Stretching zero-point energy of iodoacetylene

Consider the 3 bonds of iodoacetylene (SMILES C#CI), leaving out all other motion: 1 is C–I (1.992 Å, a = 1.52 Å⁻¹); 2 is C–C (1.202 Å, a = 1.93 Å⁻¹); 3 is C–H (1.062 Å, a = 1.88 Å⁻¹). With Δrᵢ a bond's extension and aᵢ its Morse parameter, let xᵢ = aᵢΔrᵢ ∈ ℝ, pᵢ = −i∂/∂xᵢ and yᵢ = 1 − exp(−xᵢ). Wilson's kinetic matrix and B3LYP/def2-TZVPP force constants, rounded and without couplings under 0.4%, give symmetric matrices g and f. In cm⁻¹, H = p·gp + y·fy, with

p·gp = 3.55p₁² + 10.5p₂² + 64.1p₃² − 8.2p₁p₂ − 10p₂p₃,
y·fy = 37700y₁² + 114000y₂² + 45800y₃² + 4000y₁y₂ − 1500y₂y₃.

Bound its lowest eigenvalue E. All claims are about this model, not about experiment.

Bounds, including any figure marked "at least", are rounded outwards (lower ones down, upper ones up); within lower bounds, ε and d·η/2 are rounded up, and the bonds' energies down, while the full N is shrunk slightly. The percentages below come from the printed numbers.

Uncoupled, each bond would be a Morse oscillator with energy √(gᵢᵢfᵢᵢ) − gᵢᵢ/4, in all 364.947 + 1091.450 + 1697.387 = 3153.784. Since |2gᵢⱼpᵢpⱼ| ≤ ε(gᵢᵢpᵢ² + gⱼⱼpⱼ²) for ε = |gᵢⱼ|/√(gᵢᵢgⱼⱼ), and likewise for f, paying for the cross terms leaves the shares (0.328, 0.135, 0.807) of the gᵢᵢ and (0.969, 0.958, 0.989) of the fᵢᵢ. So E ≥ 205.95 + 393.1 + 1517.79 = 2116.84, and with one quantum in bond 1 the next level is at least 2527.

Completing a square with any vector field F(x) gives p·gp ≥ div F − F·g⁻¹F. Take F = N(y − η) for a matrix N with diagonal d, so that div F = Σdᵢ(1 − yᵢ), and put η = f⁻¹d/2. What remains is a quadratic form, and

E ≥ tr N − d·η/2 whenever f − Nᵀg⁻¹N ⪰ 0.

For N = diag(126.3, 601.8, 1530.7) that matrix has the pivots 29200, 39600, 4.92, and E ≥ 2258.8 − 13.74. The choice N = √(gf) makes the matrix vanish. Its trace is half the sum of the harmonic frequencies 521.9, 2162.6, 3475.9, which before their rounding is at least 3080.19. It has d = (303.64, 1067.73, 1708.82) and η = (0.00378, 0.00474, 0.0187), whose unrounded values give d·η/2 ≤ 19.11. A rounded version that passes the test exactly is N = [303.63, −337.75, −12.87; −98.4, 1067.72, −85.77; −15.95, −224.54, 1708.8], which gives 3061.04.

From above, take the product of exp(−bᵢ(1 − mᵢ)xᵢ + bᵢyᵢ), with b = (103.1, 104.2, 26.73) and means ⟨y⟩ = m = (0.0046, 0.00484, 0.0188). Its energy is 1567.15 (kinetic) + 1566.98 (variances) + 19.61 (m·fm). Ritz's method multiplies it by polynomials in y. Each distance below is to the best opposite bound, 3061.08 or 3061.25, relative to the anharmonic correction 19.11.

method | bound | distance | time
N diagonal | ≥ 2245.06 | 4270% | 20 ms
N on bonds that meet (7 entries) | ≥ 3053.7 | 40% | 20 ms
N full (9 entries) | ≥ 3061.08 | 0.89% | 4 ms
degree 0 (1 function) | ≤ 3153.8 | 485% | 20 ms
degree 2 (10 functions) | ≤ 3069.5 | 44% | 20 ms
degree 4 (35 functions) | ≤ 3062.2 | 5.9% | 20 ms
degree 6 (84 functions) | ≤ 3061.35 | 1.4% | 20 ms
degree 8 (165 functions) | ≤ 3061.26 | 0.94% | 30 ms
degree 12 (455 functions) | ≤ 3061.25 | 0.89% | 30 ms

Temple's inequality cannot start, since 2527 is 534 below the trial energy. So 3061.08 ≤ E ≤ 3061.25 for iodoacetylene, and the uncoupled value is too high by at least 92.

Forcing some entries of N to zero, and maximizing its trace again, shows what the 3 kinds of pair with the largest |NᵢⱼNⱼᵢ| are worth; the loss is the fall in the lower bound. Couplings are relative to the geometric mean of the diagonal, and the correlation of the y's is the Ritz state's.

pairs | bonds | in g | in f | correlation | loss
(1,2) | C–I, C–C | −0.672 | 0.031 | −0.353 | 480
(2,3) | C–C, C–H | −0.193 | −0.010 | −0.092 | 240
(1,3) | C–I, C–H | 0 | 0 | −0.019 | 7.3

For other masses, recalculate the full N, and the Ritz value at degree 12 with b and m adapted to the new g. A deuteron on bond 3 makes g₃₃ = 34.56 and 2602.81 ≤ E ≤ 2603.00.

Gaps and ratios use the printed bounds unless stated. Intermediate decimals and uncertified values are each rounded from full precision. The final lower bound is that of the full N, kept to eight decimals. The rounded N that is printed proves less.